Seven electrons in a two-dimensional parabolic dot

N = 7 electrons have H = Σ½(pᵢ² + rᵢ²) + ΣV(rᵢⱼ) on ℝ², in oscillator units, with V = 2/r for each of 21 pair distances r. The ratio of the oscillator length to the effective Bohr radius is thus 2. E is the ground-state energy.

Bounds are rounded outwards (lower ones down, upper ones up), and the constants in the tangent bound in the safe direction. Gaps come from the printed numbers.

Filling shells gives 2 × 1 + 4 × 2 + 1 × 3 = 13 for V = 0, of which 12 is internal. Keeping fractions x of the internal kinetic energy and y of the trap leaves 12√(xy).

Tangent: convexity in r² gives 1/r ≥ 3/(2 × 2.7) − r²/(2 × 2.7³). Over 21 pairs that uses 7 × 2/2.7³ ≤ 0.71128 of the trap, so E ≥ 1 + 12√0.28872 + 63/2.7, at least 30.78.

Pairs: give them 0.8 of the kinetic energy and 0.95 of the trap, as 1.6p²/7 + 0.95r²/14 + 2/r each. Its levels are certified to be at least 1.4368 if even and 1.4776 if odd, and the Young diagram [2³,1] allows the most even pairs, (21 − 6)/2 = 7.5. So E ≥ 1 + 12√(0.2 × 0.05) + 7.5 × 1.4368 + 13.5 × 1.4776 ≥ 32.92. Giving them everything, as Hall and Post do, yields 32.98, which is better.

Onsager: centre a countercharge 7 on the centre of mass, ρ = 0, with surface density ∝ √(3.7² − ρ²). In the plane its potential is at least 5.25π(1 − ρ²/27.38)/3.7, and its self-energy is 14.7π/3.7. Spreading each electron on a sphere of radius 3.7/√21 costs at most √21/3.7. As field energy is positive, ΣV + 0.65123 × ½Σρᵢ² ≥ 2 × (18.722 − 8.670) up to rounding, so E ≥ 1 + 12√0.34877 + 20.104, at least 28.19.

From above, average the C(6, 1) determinants of least quanta at internal frequency Ω. By relative quanta q, with 1/r in units of √(πΩ/2):
q | pairs | ⟨1/r⟩ | product
0 | 21/4 | 1 | 5.250
1 | 12 | 1/2 | 6.000
2 | 9/4 | 1/2 | 1.125
3 | 3/2 | 3/8 | 0.563
The sum is 12.938, so the energy is 1 + 6(Ω + 1/Ω) + 32.431√Ω, and Ω = 0.44 gives E ≤ 38.79.

Relative to the shift 38.79 − 13, the gaps are 31% for the tangent, 23% for pairs and 41% for Onsager, so 32.98 ≤ E ≤ 38.79.

For other N:
N | free | tangent point | tangent bound | radius | Onsager | Ω | upper
3 | 4 | 2.15 | 7.07 | 3.3 | 5.59 | 0.53 | 8.74
6 | 10 | 2.55 | 23.37 | 3.55 | 20.79 | 0.44 | 29.42
8 | 16 | 2.8 | 38.81 | 3.8 | 36.38 | 0.44 | 49.01
14 | 36 | 3.3 | 100.17 | 4.4 | 102.32 | 0.39 | 128.24